Model of an ion on its carrier and first blue sideband with a Kerr term: bounds on ⟨σz⟩

A doublet (σz = ±1, σ₊ = σ₋† = |↑⟩⟨↓|) couples to an untruncated oscillator a. In units of a's quantum,
H = a†a + 2.5σz + 0.1a†²a² + (σ₊ + σ₋) + 0.6(a†σ₊ + aσ₋).
Enclose ⟨σz⟩ in the lowest of the states that H connects to |0,↑⟩ (no quanta).

Bounds are rounded outwards (lower ones down, upper ones up), and pivots are rounded down. Widths come from the printed numbers.

aσ₋ annihilates |0,↑⟩, and σ₋ and a†σ₊ alternately generate |0,↑⟩, |0,↓⟩, |1,↑⟩, |1,↓⟩, |2,↑⟩, …. In this chain d(n) = ⟨n|H|n⟩ and β(n) = ⟨n−1|H|n⟩², counting sites from 0.
|j,↑⟩: d(2j) = 0.1j² + 0.9j + 2.5, β(2j) = 0.36j.
|j,↓⟩: d(2j+1) = 0.1j² + 0.9j − 2.5, β(2j+1) = 1.
Thus d = 2.5, −2.5, 3.5, −1.5, 4.7, −0.3, 6.1, 1.1, … and β = 0, 1, 0.36, 1, 0.72, 1, 1.08, 1, ….

The lowest state is a trial state for H + εσz, whose lowest level therefore obeys E(ε) ≤ E(0) + ε⟨σz⟩. So E(0) is needed from above, and E(±ε) from below. The state ψ = (19, −100, 11, −10, 1) has Σψ² = 10583 and Σdψ² = 902.5 − 25000 + 423.5 − 150 + 4.7 = −23819.3, and the links subtract 2(1900√1 + 1100√0.36 + 110√1 + 10√0.72) ≥ 5356.9, so ⟨H⟩ ≤ (−23819.3 − 5356.9)/10583 ≤ −2.7568. Its own value of σz, (361 − 10000 + 121 − 100 + 1)/10583 ≈ −0.909, is no bound.

For ε = 0.05, d(2j) = 0.1j² + 0.9j + 2.55 and d(2j+1) = 0.1j² + 0.9j − 2.55. For any weight q > 0, a link can lower the energy by at most qψ(n)² + (β/q)ψ(n−1)², by a completed square. So H ≥ diag R, with R(n) = d(n) − q(n) − β(n+1)/q(n+1) and q(0) = 0. The weights q(2j) = 2j and q(2j+1) = 1 give
R(2j) = 0.1j² + 0.9j + 2.55 − 2j − 1 = 0.1j² − 1.1j + 1.55,
R(2j+1) = 0.1j² + 0.9j − 2.55 − 1 − 0.18 = 0.1j² + 0.9j − 3.73.
Beyond site 4, R(n) ≥ R(5) = −1.53 ≥ x = −2.8027, so there the pivots of H − x, eliminated inwards by p(n) = d(n) − x − β(n+1)/p(n+1), are at least q(n). From q(5) = 1, rounding down:
p(4): 7.5527 − 1/1 → 6.5527
p(3): 1.2527 − 0.72/6.5527 → 1.1428
p(2): 6.3527 − 1/1.1428 → 5.4776
p(1): 0.2527 − 0.36/5.4776 → 0.1869
p(0): 5.3527 − 1/0.1869 → 0.0022
All are positive, so E(0.05) ≥ −2.8027.

For ε = −0.05, d(2j) = 0.1j² + 0.9j + 2.45 and d(2j+1) = 0.1j² + 0.9j − 2.45. The same q gives R(2j) = 0.1j² − 1.1j + 1.45 and R(2j+1) = 0.1j² + 0.9j − 3.63. Beyond site 4, R(n) ≥ R(10) = −1.55 ≥ x = −2.7119, and from q(5) = 1:
p(4): 7.3619 − 1/1 → 6.3619
p(3): 1.2619 − 0.72/6.3619 → 1.1487
p(2): 6.1619 − 1/1.1487 → 5.2913
p(1): 0.2619 − 0.36/5.2913 → 0.1938
p(0): 5.1619 − 1/0.1938 → 0.0019
So E(−0.05) ≥ −2.7119.

Hence ⟨σz⟩ ≥ (−2.8027 + 2.7568)/0.05 = −0.918 and ⟨σz⟩ ≤ (−2.7568 + 2.7119)/0.05 = −0.898. With more digits in the energies:
last site kept | ε | lower | upper | width/range of σz
2 | ±0.1 | −1.02 | −0.79 | 0.12
2 | ±0.01 | −1.96 | 0.15 | 1.1
2 | ±0.001 | −11.4 | 9.6 | 11
4 | ±0.1 | −0.9122 | −0.9032 | 0.0045
4 | ±0.01 | −0.922 | −0.894 | 0.014
4 | ±0.001 | −1.04 | −0.77 | 0.14
8 | ±0.1 | −0.9110 | −0.9046 | 0.0032
8 | ±0.01 | −0.90824 | −0.90761 | 3.2e-4
8 | ±0.001 | −0.907959 | −0.907894 | 3.3e-5

The curvature −E″(0) ≈ 0.063 adds about 0.063|ε| to the width at small ε, while errors in the energies are divided by |ε|. From the row with last site 8 and ε = ±0.001, −0.907959 ≤ ⟨σz⟩ ≤ −0.907894.